Weighted cluster bounds for the Hubbard model on a branched chain with five sites per cell at n = 9/10

Spin-½ electrons move on an infinite one-dimensional lattice with sites A, B, C, D and E in each cell. Each cell's bonds, with the far end's cell offset in brackets, are of three types:
  α: A–D, D–A(1)
  β: A–E
  γ: B–E, C–E
Coordination numbers are 3 for A and E, 1 for B and C, and 2 for D.

  H = −Σ_bonds t T_ij + Σ_sites U d_i,

with T_ij = Σ_σ (c†_iσ c_jσ + h.c.), n_i = n_i↑ + n_i↓ and d_i = n_i↑ n_i↓. Here t = 1 and U = 4. There are n = 9/10 electrons per site, or 9/2 per cell, and e is the ground-state energy per site. How well do clusters of 2 to 8 sites, and stars, bound e from below?

Bounds are rounded outwards (lower ones down, upper ones up), and levels are rounded down unless marked “about”. Unless stated otherwise, gaps and percentages come from the printed numbers.

Single bonds. Sharing each site's terms equally among its bonds writes H − μ Σ n_i, with μ = −0.2, as a sum of two-site operators h.
  α, 2 per cell (1 = A, 2 = D): h = −T_12 + (4/3) d_1 + 2 d_2 + (1/15) n_1 + 0.1 n_2. With N = 0 to 4 electrons the lowest levels are 0, −0.9169, −1.1805, 23/12 − 0.05√449 ≥ 0.8571 and 11/3.
  β, 1 per cell (1 = A, 2 = E): h = −T_12 + (4/3)(d_1 + d_2) + (1/15)(n_1 + n_2). The levels are 0, −14/15, 0.8 − (2/3)√10 ≥ −1.3082, 8/15 and 44/15.
  γ, 2 per cell (1 = B, 2 = E): h = −T_12 + 4 d_1 + (4/3) d_2 + 0.2 n_1 + (1/15) n_2. The levels are 0, 2/15 − (1/15)√226 ≥ −0.8689, −0.9393, 46/15 − 0.2√74 ≥ 1.3462 and 88/15.
A cell has ⟨Σ n_i⟩ = 4.5, so e ≥ [2 × (−1.1805) − 1.3082 + 2 × (−0.9393) − 0.2 × 4.5]/5 ≥ −1.2896.

Stars. Give each site its own terms, with μ = 1.5, and half of each of its bonds. Its neighbours then enter through a single orbital 2, with hopping ½√(Σt²).
  A: Σt² = 3 × 1², so h = −√0.75 T_12 + 4 d_1 − 1.5 n_1, with lowest level −2.5211 at N = 2.
  B and C: Σt² = 1², so h = −0.5 T_12 + 4 d_1 − 1.5 n_1, with lowest level −1.9298 at N = 2.
  D: Σt² = 2 × 1², so h = −√0.5 T_12 + 4 d_1 − 1.5 n_1, with lowest level −2.2517 at N = 2.
  E: Σt² = 3 × 1², so h = −√0.75 T_12 + 4 d_1 − 1.5 n_1, with lowest level −2.5211 at N = 2.
So e ≥ [−2.5211 + 2 × (−1.9298) − 2.2517 − 2.5211 + 1.5 × 4.5]/5 = −0.8807.

Upper bounds come from trial states. Uncorrelated sites, filled at random so as to minimize just the on-site terms, have energy 0. A Hartree–Fock state in a doubled cell (local spins up to 0.44, a net spin of 0.05 per site, densities that differ by up to 0.25 on equivalent sites) gives e ≤ −0.5396. Matrix-product states of bond dimension 16, 40 and 100 give e ≤ −0.6216, −0.6432 and −0.6473. A gap is the distance from a lower bound to −0.6473, relative to the energy 0.6473 gained over the uncorrelated sites.

Anderson's clusters. Averaging a ground state over the lattice's symmetries keeps its energy and gives equivalent terms equal means. The equivalent sites are B ~ C. So if a cluster operator h has the same total coefficient, for each type of term, as one cell of H − μ Σ n_i, then 5e − 4.5μ = ⟨h⟩, which is at least the lowest level λ of h over all sectors of particle number and Sᶻ. Each bound has its own best μ, and a cluster's means refer to a mixture of the lowest states of h with the right density. Several clusters (I, II, …) may share h, and then their λ add. In equal sharing, each of them counts once for every symmetric copy that it has per cell. The table gives the lower bound on e when each total is shared equally, and when the shares are optimized. Sites are named by position, so B1 is site B of cell 1.
row | sites | shape | bonds | largest sector | equal weights | optimized | gap | seconds
(a) | A0 B0 E0; A0 D0 E0 | path; path | 1β 1γ; 1α 1β | 9 | −1.1187 | −1.0275 | 59% | 0.1
(b) | A0 B0 E0; A0 D0 A1 | path; path | 1β 1γ; 2α | 9 | −0.9244 | −0.9110 | 41% | 0.1
(c) | A0 B0 D0 E0 | path | 1α 1β 1γ | 36 | −0.9701 | −0.9701 | 50% | <0.1
(d) | A0 B0 C0 D0 E0 | tree | 1α 1β 2γ | 100 | −0.8701 | −0.8701 | 34% | <0.1
(e) | D0 A1 B1 C1 D1 E1 | tree | 2α 1β 2γ | 400 | −0.7077 | −0.7077 | 9.3% | 0.2
(f) | A0 B0 C0 D0 E0 A1 E1 | tree | 2α 2β 2γ | 1225 | −0.7786 | −0.7406 | 14% | 1
(g) | A0 D0 A1 B1 C1 D1 E1 | tree | 3α 1β 2γ | 1225 | −0.7228 | −0.6867 | 6.1% | 1
(h) | A0 B0 C0 D0 E0 A1 B1 E1 | tree | 2α 2β 3γ | 4900 | −0.7787 | −0.7401 | 14% | 11
(i) | A0 D0 A1 B1 C1 D1 E1 A2 | tree | 4α 1β 2γ | 4900 | −0.7394 | −0.6823 | 5.4% | 4
With equal weights (c), (f), (g), (h) and (i) each lose to some smaller cluster. Optimized, (g) with 7 sites beats every equal-weight row.

Number the sites as listed, from 1. Row (a) has bonds β 13, γ 23 in I and α 12, β 13 in II. Its optimized weights, at μ = 0.46, round to
  h on I = −0.43 T_13 − 2 T_23 + 0.02 d_1 + 8 d_2 + 3.97 d_3 − 0.09 n_1 − 0.92 n_2 − 0.36 n_3.
  h on II = −2 T_12 − 0.57 T_13 + 3.98 d_1 + 4 d_2 + 0.03 d_3 − 0.37 n_1 − 0.46 n_2 − 0.1 n_3.
With 0, 1, 2, … electrons the lowest levels are about 0.00, −2.69, −3.585, −3.590, −3.53, 1.25, 9.25 on I; 0.00, −2.48, −3.617, −3.619, −3.55, 0.55, 6.15 on II. The proved minima give e ≥ [−3.5897 − 3.6194 + 0.46 × 4.5]/5 ≥ −1.0279. A separate certificate, not shown, has less rounded coefficients, and its own minima over all particle numbers give −1.0275.

Row (b) has bonds β 13, γ 23 in I and α 12 23 in II. Its optimized weights, at μ = 0.94, round to
  h on I = −T_13 − 2 T_23 + 0.88 d_1 + 8 d_2 + 4 d_3 − 0.2 n_1 − 1.88 n_2 − 0.94 n_3.
  h on II = −2(T_12 + T_23)/2 + 3.12(d_1 + d_3)/2 + 4 d_2 − 0.74(n_1 + n_3)/2 − 0.94 n_2.
The levels are about 0.00, −3.58, −5.477, −5.476, −4.63, −0.30, 6.84 on I; 0.00, −2.10, −3.309, −3.308, −2.39, −0.06, 3.76 on II. The proved minima give e ≥ [−5.4768 − 3.3095 + 0.94 × 4.5]/5 ≥ −0.9113. A separate certificate with less rounded coefficients gives −0.9110.

Row (i) has bonds α 12 23 36 68, β 37, γ 47 57. In its certificate, at μ = 0.77, h is the sum over rows of the coefficient times the average of the operators.
operators | equal share | mean at equal shares (uncertified) | optimized coefficient, rounded
T_ij on α bonds, total −2:
  T_12, T_68 | 1/2 | 1.41 | −0.35
  T_23, T_36 | 1/2 | 0.84 | −1.65
d_i on A, total 4:
  d_1, d_8 | 2/3 | 0.07 | 0.28
  d_3 | 1/3 | 0.09 | 3.72
n_i on A, total −0.77:
  n_1, n_8 | 2/3 | 0.86 | −0.04
  n_3 | 1/3 | 0.73 | −0.73
The terms that leave no choice add −T_37 − 2(T_47 + T_57)/2 + 8(d_4 + d_5)/2 + 4(d_2 + d_6)/2 + 4 d_7 − 1.54(n_4 + n_5)/2 − 0.77(n_2 + n_6)/2 − 0.77 n_7.
The levels are about 0.00, −2.63, −4.65, −5.74, −6.62, −6.79, −6.875, −6.876, −6.82, −6.68, −6.37, −5.01, −2.82, −0.17, 3.03, 7.31, 12.30. The proved minimum gives e ≥ [−6.8764 + 0.77 × 4.5]/5 ≥ −0.6823. Equal weights let ⟨T_12⟩ exceed ⟨T_23⟩ by 0.57, and the optimum brings both to about 1.07.

Reweighting (i) gains 0.0571, or 62% of its gap at equal weights. By the unrounded bounds of separate runs, reweighting only T_ij gives 43% of that gain, only n_i gives 4% and only d_i gives 1%. Reweighting all but T_ij gives 16%, all but n_i gives 78% and all but d_i gives 43%.

The gap 0.0350 of (i) splits among the terms of H by the difference of their uncertified means:
term | coefficient per site | mean in the bound | in the best trial state | part of the gap
T_ij on α bonds | −0.4 | 1.0710 | 0.9698 | 0.0405
T_ij on β bonds | −0.2 | 0.7256 | 0.7288 | −0.0006
T_ij on γ bonds | −0.4 | 0.9793 | 0.9742 | 0.0020
d_i on A | 0.8 | 0.0884 | 0.0836 | −0.0038
d_i on B and C | 1.6 | 0.04643 | 0.04644 | 0.00002
d_i on D | 0.8 | 0.0655 | 0.0618 | −0.0030
d_i on E | 0.8 | 0.1069 | 0.1067 | −0.0002
These approximate parts add up to 0.0349.

Result: −0.6823 ≤ e ≤ −0.6473, a gap of 5.4%. The lower bound comes from row (i), as worked above. The best mean-field energy found, −0.5396, is too high by 0.1077 to 0.1427.